The vorticity at which a superconducting ring nucleates in a uniform field

The linearized Ginzburg–Landau operator H = (−i∇ − A)² acts on the continuum ring 2/3 < r < 1, with ∂ψ/∂r = 0 at r = 2/3 and ∂ψ/∂r = 0 at r = 1. The field is B = 14, in the hole too, so A_φ = 7r. Which angular factor e^(imφ) has the lowest level E, and what is E?

Bounds are rounded outwards (lower ones down, upper ones up). Gaps come from the printed numbers.

The enclosed flux is Φ = 7r² quanta, and sector m has the potential (m − Φ)²/r². Since 28/9 ≤ Φ ≤ 7, any m < 3 or m > 7 has a higher potential everywhere than the nearer of those two, and can't be lowest. Put r = 2/3 + (1/3)x and call the radial function f(x). For f > 0 obeying the boundary conditions, a sector's lowest level lies within the range of Hf/f (Barta). When its numerator and denominator are expanded in x^j(1 − x)^(n − j), with n the larger degree, Hf/f is a weighted mean of the ratios of their coefficients. Numerical solutions suggest separating the sectors at 2.4.

m = 5: Hf = [−(324 + 324x + 81x²)f″ − (162 + 81x)f′ + (289 − 952x + 546x² + 392x³ + 49x⁴)f]/(36 + 36x + 9x²), with f′(1) = 0 and f′(0) = 0.
  f = 35 + 12x² − 22x³ + 13x⁴ − 2x⁵, f′ = 24x − 66x² + 52x³ − 10x⁴,
  Hf/f = (2339 − 2216x + 21606x² − 34032x³ + 30700x⁴ − 16212x⁵ + 966x⁶ + 2926x⁷ − 147x⁸ − 98x⁹)/(1260 + 1260x + 747x² − 360x³ − 216x⁴ + 198x⁵ + 45x⁶ − 18x⁷).
The ratios are 2339/1260 ≈ 1.86, 18835/12600 ≈ 1.49, 88082/56187 ≈ 1.57, 251638/145989 ≈ 1.72, 450852/242631 ≈ 1.86, 522612/266823 ≈ 1.96, 391068/194022 ≈ 2.02, 180954/90072 ≈ 2.01, 47628/24300 ≈ 1.96, 5832/2916 ≈ 2.00, all below 2.4.

m = 3: Hf = [−(324 + 324x + 81x²)f″ − (162 + 81x)f′ + (1 + 56x + 798x² + 392x³ + 49x⁴)f]/(36 + 36x + 9x²).
  f = 5 − 3x² + 2x³, f′ = −6x + 6x²,
  Hf/f = (1949 − 692x + 99x² + 336x³ − 2037x⁴ + 420x⁵ + 637x⁶ + 98x⁷)/(180 + 180x − 63x² − 36x³ + 45x⁴ + 18x⁵).
The ratios are 1949/180 ≈ 10.83, 12951/1440 ≈ 8.99, 36876/4797 ≈ 7.69, 58666/8649 ≈ 6.78, 54672/9171 ≈ 5.96, 27864/5787 ≈ 4.81, 6696/2052 ≈ 3.26, 810/324 ≈ 2.50, all above 2.4.

m = 4: Hf = [−(324 + 324x + 81x²)f″ − (162 + 81x)f′ + (64 − 448x + 672x² + 392x³ + 49x⁴)f]/(36 + 36x + 9x²).
  f = 29 − 2x² − 5x³ + 6x⁴ − x⁵, f′ = −4x − 15x² + 24x³ − 5x⁴,
  Hf/f = (3152 − 1328x + 8830x² − 5147x³ + 2215x⁴ − 4871x⁵ + 2422x⁶ + 1435x⁷ − 98x⁸ − 49x⁹)/(1044 + 1044x + 189x² − 252x³ + 18x⁴ + 135x⁵ + 18x⁶ − 9x⁷).
The ratios are 3152/1044 ≈ 3.019, 27040/10440 ≈ 2.590, 111678/46125 ≈ 2.421, 284247/117999 ≈ 2.409, 479547/192483 ≈ 2.491, 542241/207684 ≈ 2.611, 401598/148473 ≈ 2.705, 186138/68040 ≈ 2.736, 50301/18225 ≈ 2.760, 6561/2187 ≈ 3.000, all above 2.4.

m = 6: Hf = [−(324 + 324x + 81x²)f″ − (162 + 81x)f′ + (676 − 1456x + 420x² + 392x³ + 49x⁴)f]/(36 + 36x + 9x²).
  f = 7 + 5x² − 6x³ + 2x⁴, f′ = 10x − 18x² + 8x³,
  Hf/f = (1492 − 3388x + 11504x² − 13290x³ + 9939x⁴ − 3472x⁵ − 1267x⁶ + 490x⁷ + 98x⁸)/(252 + 252x + 243x² − 36x³ − 99x⁴ + 18x⁵ + 18x⁶).
The ratios are 1492/252 ≈ 5.92, 8548/2268 ≈ 3.77, 29564/9063 ≈ 3.26, 68138/20826 ≈ 3.27, 101909/29826 ≈ 3.42, 98436/27054 ≈ 3.64, 58239/15111 ≈ 3.85, 18090/4752 ≈ 3.81, 2106/648 ≈ 3.25, all above 2.4.

m = 7: Hf = [−(324 + 324x + 81x²)f″ − (162 + 81x)f′ + (1225 − 1960x + 294x² + 392x³ + 49x⁴)f]/(36 + 36x + 9x²).
  f = 3 + 3x² − 2x³, f′ = 6x − 6x²,
  Hf/f = (1731 − 4908x + 8445x² − 5696x³ + 4949x⁴ + 588x⁵ − 637x⁶ − 98x⁷)/(108 + 108x + 135x² + 36x³ − 45x⁴ − 18x⁵).
The ratios are 1731/108 ≈ 16.03, 7209/864 ≈ 8.34, 15348/3051 ≈ 5.03, 23494/6111 ≈ 3.84, 29040/7389 ≈ 3.93, 28440/5301 ≈ 5.37, 17496/2052 ≈ 8.53, 4374/324 ≈ 13.50, all above 2.4.

So the ground state has m = 5. Polynomials fitted to flatten Hf/f about the numerical energies, checked exactly, for it and for m = 4, which lies about 0.811 higher:
degree | E ≥ | E ≤ | m = 4 level ≥ | ≤ | E's gap/splitting | seconds
3 | −0.2 | 6.3 | 1.4 | 5.6 | 8.0 | 0.009
4 | 1.43 | 2.33 | 2.36 | 3.02 | 1.1 | 0.01
6 | 1.854 | 1.882 | 2.6756 | 2.6813 | 0.035 | 0.02
8 | 1.8667 | 1.8683 | 2.67816 | 2.67867 | 0.0020 | 0.03
11 | 1.8674502 | 1.8674562 | 2.6784112 | 2.6784127 | 7.4e-6 | 0.04

The candidate sectors' lowest levels are about 6.276 (m = 3), 2.678 (m = 4), 1.867 (m = 5), 3.713 (m = 6) and 8.072 (m = 7). The commutator bound H ≥ B would claim 14, which is false here: it omits a boundary term.

The lowest sector as B is scaled:
factor | m | lower | upper
0.3 | 1 | 0.4432 | 0.4433
0.55 | 3 | 0.7358 | 0.7359
0.85 | 4 | 1.3193 | 1.3194
1 | 5 | 1.8674 | 1.8675
1.1 | 5 | 2.2939 | 2.2940